The saturation field of the spin-1 Heisenberg asymmetric sawtooth chain with biquadratic exchange

Each cell n ∈ ℤ has spins aₙ and bₙ of length 1 (ħ = 1), and

H = H₀ − h Sᶻ_total, with H₀ = Σₙ [aₙ·bₙ + 1.5 bₙ·aₙ₊₁ + 0.25 aₙ·aₙ₊₁ − (aₙ·bₙ)² − 1.5 (bₙ·aₙ₊₁)² − 0.25 (aₙ·aₙ₊₁)²].

Bracket h_sat, the least h at which the polarized state is a ground state.

Bounds and percentage ranges are rounded outwards (lower ends down, upper ends up). Excesses come from the printed numbers.

The polarized state has ⟨H₀⟩ = 1 + 1.5 × 1 + 0.25 × 1 − 1 − 1.5 × 1 − 0.25 × 1 = 0 per cell. A magnon (one spin lowered by a step) of momentum k costs an eigenvalue of h + T, where the Hermitian matrix T has

T_aa = −3 + 0.5 cos k, T_bb = −2.5, T_ab = 1 + 1.5 e^(−ik).

With u = cos k, det(h + T) = h² + 0.5uh − 5.5h − 4.25u + 4.25. This is h(h − 5) at k = 0 and h² − 6h + 8.5 at k = π. Over all k, the largest root in h occurs at k = 0. Below it a magnon lowers the energy, so h_sat ≥ h₁ = 5, where det(h + T) = −1.75(u − 1).

N magnons that change H₀ by E prove h_sat ≥ −E/N. A site named twice is lowered twice. On Bloch sums of the magnon pairs a₁a₁, a₁b₁, b₁b₁ and b₁a₂ with momentum 0, H₀ changes by [[−9.5, 2, −2.5, 3], [2, −5.5, 2, 0.25], [−2.5, 2, −7.5, 3], [3, 0.25, 3, −5.5]], with lowest level at most −14.0763, so h_sat ≥ 7.0381, above h₁. Each row below limits the span from the first magnon to the last, in sites ordered a₁, b₁, a₂, …, which cramps the larger N.

N | greatest span | states | momentum | mean span | h_sat ≥ | above h₁?
2 | 48 | 98 | 0 | 0.3 | 7.07856 | yes
3 | 24 | 648 | 0 | 12.4 | 6.37275 | yes
4 | 12 | 860 | 0 | 7.1 | 7.01341 | yes
5 | 8 | 756 | 0 | 6.2 | 6.34425 | yes
6 | 6 | 432 | 0 | 5.2 | 6.11865 | yes

The two magnons favour a₁a₁ (45%), b₁b₁ (28%) and b₁a₂ (18%), with the rest spread over other configurations.

From above, H is the sum of the translates of

K = a₁·b₁ + (3/2) b₁·a₂ + (1/4) a₁·a₂ − (a₁·b₁)² − (3/2) (b₁·a₂)² − (1/4) (a₁·a₂)² − h[(1/2) (aᶻ₁ + aᶻ₂) + bᶻ₁],

whose polarized state lies below all its states with 1, 2, 3 and 4 magnons beyond h ≈ 5.281, 7.8043, 5.982 and 5.005 respectively (no larger number needs more than the highest of these), so h_sat ≤ 7.805. Longer runs of sites, and added terms that cancel between translates, give these upper bounds:

best cluster tried of each length | equal shares | best terms added | excess over 7.07856 | time
a₁b₁a₂ | 7.805 | 7.314 | 3.3% | 0.08 s
b₁…a₃ | 8.877 | 7.090 | 0.16% | 0.1 s
b₁…b₃ | 8.184 | 7.07935 | 0.011% | 0.3 s
b₁…a₄ | 8.153 | 7.07882 | 0.0037% | 1 s

So 7.07856 ≤ h_sat ≤ 7.07882, which exceeds h₁ by 41.5 to 41.6%. The lower bound comes from the row with N = 2 and greatest span 48, and the upper from the row b₁…a₄, by separate certificates that are not printed.

With coupling g on (aₙ·aₙ₊₁)², and 2, 3 and 4 magnons kept within spans of only 32, 16 and 10 sites, which can understate or hide their binding:

g | h₁ | reached at | from 2 to 4 magnons | best upper bound on b₁…a₄
−0.125 | 5 | k = 0 | 6.9759 (N = 2) | 6.9765
−0.375 | 5 | k = 0 | 7.1944 (N = 2) | 7.1945
−0.5 | 5 | k = 0 | 7.3244 (N = 2) | 7.3247
−0.75 | 5 | k = 0 | 7.6291 (N = 2) | 7.6303
−1 | 5 | k = 0 | 7.9929 (N = 2) | 7.9956